28 free fermions in an undecomino

· A B C · D ·
E F G H I J K

A to K are unit squares. Spinless fermions fill the lowest 28 levels λₙ of the continuum −∇² in their union, which has hard walls. Bound each level and the total energy. Which particle numbers close a shell?

Bounds, including those on the gaps between levels, are rounded outwards (lower ones down, upper ones up). Gaps and percentages come from the printed bounds.

With area 11, the Li–Yau bound on the sum is 2π×28²/11 ≥ 447.8. Cutting the region into rectangles, and freeing each side that isn't entirely wall, lowers every level. A rectangle's levels are π² times the sum of (half-waves/length)² along x and y:

piece | size | hard on | levels/π²
ABCFGH | 3×2 | bottom, top | 0 + (1/2)² = 1/4; (1/3)² + (1/2)² = 13/36; (2/3)² + (1/2)² = 25/36; 0 + 1 = 1; (1/3)² + 1 = 10/9; 1 + (1/2)² = 5/4; (2/3)² + 1 = 13/9; 1 + 1 = 2; (4/3)² + (1/2)² = 73/36; 0 + (3/2)² = 9/4; (1/3)² + (3/2)² = 85/36; (2/3)² + (3/2)² = 97/36; (4/3)² + 1 = 25/9; (5/3)² + (1/2)² = 109/36; 1 + (3/2)² = 13/4; (5/3)² + 1 = 34/9; too high: 0 + 2² = 4
D | 1×1 | left, right, top | 1 + (1/2)² = 5/4; 1 + (3/2)² = 13/4; too high: 2² + (1/2)² = 17/4
E | 1×1 | left, bottom, top | (1/2)² + 1 = 5/4; (3/2)² + 1 = 13/4; too high: (1/2)² + 2² = 17/4
I | 1×1 | bottom, top | 0 + 1 = 1; 1 + 1 = 2; too high: 0 + 2² = 4
J | 1×1 | bottom | 0 + (1/2)² = 1/4; 1 + (1/2)² = 5/4; 0 + (3/2)² = 9/4; 1 + (3/2)² = 13/4; too high: 2² + (1/2)² = 17/4
K | 1×1 | right, bottom, top | (1/2)² + 1 = 5/4; (3/2)² + 1 = 13/4; too high: (1/2)² + 2² = 17/4

Hard partitions raise every level:

piece | size | levels/π²
ABCFGH | 3×2 | (1/3)² + (1/2)² = 13/36; (2/3)² + (1/2)² = 25/36; (1/3)² + 1 = 10/9; 1 + (1/2)² = 5/4; (2/3)² + 1 = 13/9; 1 + 1 = 2; (4/3)² + (1/2)² = 73/36; (1/3)² + (3/2)² = 85/36; (2/3)² + (3/2)² = 97/36; (4/3)² + 1 = 25/9; (5/3)² + (1/2)² = 109/36; 1 + (3/2)² = 13/4; (5/3)² + 1 = 34/9; (4/3)² + (3/2)² = 145/36; (1/3)² + 2² = 37/9; 2² + (1/2)² = 17/4; (2/3)² + 2² = 40/9; 1 + 2² = 5; 2² + 1 = 5; too high: (5/3)² + (3/2)² = 181/36
D, E | 1×1 | 1 + 1 = 2; 1 + 2² = 5; 2² + 1 = 5; too high: 2² + 2² = 8
IJK | 3×1 | (1/3)² + 1 = 10/9; (2/3)² + 1 = 13/9; 1 + 1 = 2; (4/3)² + 1 = 25/9; (5/3)² + 1 = 34/9; (1/3)² + 2² = 37/9; (2/3)² + 2² = 40/9; 1 + 2² = 5; 2² + 1 = 5; too high: (4/3)² + 2² = 52/9

Crouzeix–Raviart levels μₙ on triangles of diameter at most h give 1/λₙ ≤ 1/μₙ + (0.1893h)² (Liu). This proves λ₃₃ ≥ 48.4, which lets the Lehmann–Goerisch method turn 32 piecewise polynomial Ritz functions into lower bounds. Level by level, there are four lower bounds and two upper ones:

n | ≥ cut | ≥ enclosing 7×2 box | ≥ Liu | ≥ Lehmann | ≤ Ritz | ≤ partitioned
1 | 2.46 | 2.66 | 3.42 | 3.4379 | 3.4380 | 3.57
2 | 2.46 | 3.27 | 6.20 | 6.2437 | 6.2438 | 6.86
3 | 3.56 | 4.28 | 8.00 | 8.1005 | 8.1006 | 10.97
4 | 6.85 | 5.69 | 9.80 | 9.8834 | 9.8835 | 10.97
5 | 9.86 | 7.50 | 11.14 | 11.2055 | 11.2056 | 12.34
6 | 9.86 | 9.71 | 11.84 | 11.9247 | 11.9248 | 14.26
7 | 10.96 | 10.07 | 13.65 | 13.7476 | 13.7477 | 14.26
8 | 12.33 | 10.67 | 14.98 | 15.0802 | 15.0804 | 19.74
9 | 12.33 | 11.68 | 15.17 | 15.2705 | 15.2706 | 19.74
10 | 12.33 | 12.33 | 16.91 | 17.0459 | 17.0460 | 19.74
11 | 12.33 | 13.09 | 19.58 | 19.7392 | 19.7393 | 19.74
12 | 12.33 | 14.90 | 19.60 | 19.7520 | 19.7521 | 20.02
13 | 14.25 | 15.35 | 22.80 | 23.0353 | 23.0355 | 23.31
14 | 19.73 | 17.12 | 23.09 | 23.3443 | 23.3445 | 26.60
15 | 19.73 | 18.78 | 25.40 | 25.6699 | 25.6702 | 27.42
16 | 20.01 | 19.73 | 26.16 | 26.4591 | 26.4594 | 27.42
17 | 22.20 | 22.40 | 27.12 | 27.4836 | 27.4839 | 29.89
18 | 22.20 | 22.60 | 28.95 | 29.3467 | 29.3470 | 32.08
19 | 23.30 | 22.76 | 30.36 | 30.7835 | 30.7840 | 37.29
20 | 26.59 | 23.01 | 32.38 | 32.8316 | 32.8324 | 37.29
21 | 27.41 | 24.01 | 33.09 | 33.5295 | 33.5305 | 39.76
22 | 29.88 | 25.42 | 36.73 | 37.4290 | 37.4315 | 40.58
23 | 32.07 | 26.18 | 37.29 | 37.8718 | 37.8742 | 40.58
24 | 32.07 | 26.83 | 38.76 | 39.6419 | 39.6446 | 41.95
25 | 32.07 | 27.24 | 39.47 | 40.2581 | 40.2610 | 43.87
26 | 32.07 | 29.45 | 41.09 | 41.8013 | 41.8079 | 43.87
27 | 32.07 | 30.01 | 41.54 | 42.3586 | 42.3638 | 49.35
28 | 37.28 | 31.47 | 42.27 | 43.0689 | 43.0761 | 49.35

Below, bracketing sums the cut and partitioned columns, and the finer Liu row and the last row sum theirs. The other rows are separate runs. Rows with a polynomial degree use Lehmann–Goerisch and Ritz, on meshes that are plain or graded towards the re-entrant corners. Liu's totals are compared with the last upper bound.

method | size | total ≥ | total ≤ | gap/upper | time
bracketing | 6 and 4 pieces | 530 | 763 | 31% | –
Liu, h = 0.35 | 488 edges | 567.2 | – | 17% | 80 ms
Liu, h = 0.088 | 8288 edges | 676.7 | – | 1.4% | 1.4 s
degree 2 | 137 functions | no bound, as Ritz value 32 is 53.70 | 733.6 | – | 10 ms
degree 3 | 337 functions | 629 | 692 | 9.1% | 40 ms
degree 3, graded | 745 functions | 654 | 690 | 5.2% | 80 ms
degree 5, graded | 3321 functions | 686.344 | 686.379 | 0.0051% | 0.5 s

With λ₂₉ ≥ 43.6796, the lower bounds' mean spacing is 1.44. The widest proved gaps follow 21 particles (at least 3.89, or 2.7 spacings), twelve particles (at least 3.28, or 2.3 spacings) and one particle (at least 2.80, or 1.9 spacings). Even the narrowest, after eleven particles, is at least 0.012, so all 28 levels are simple.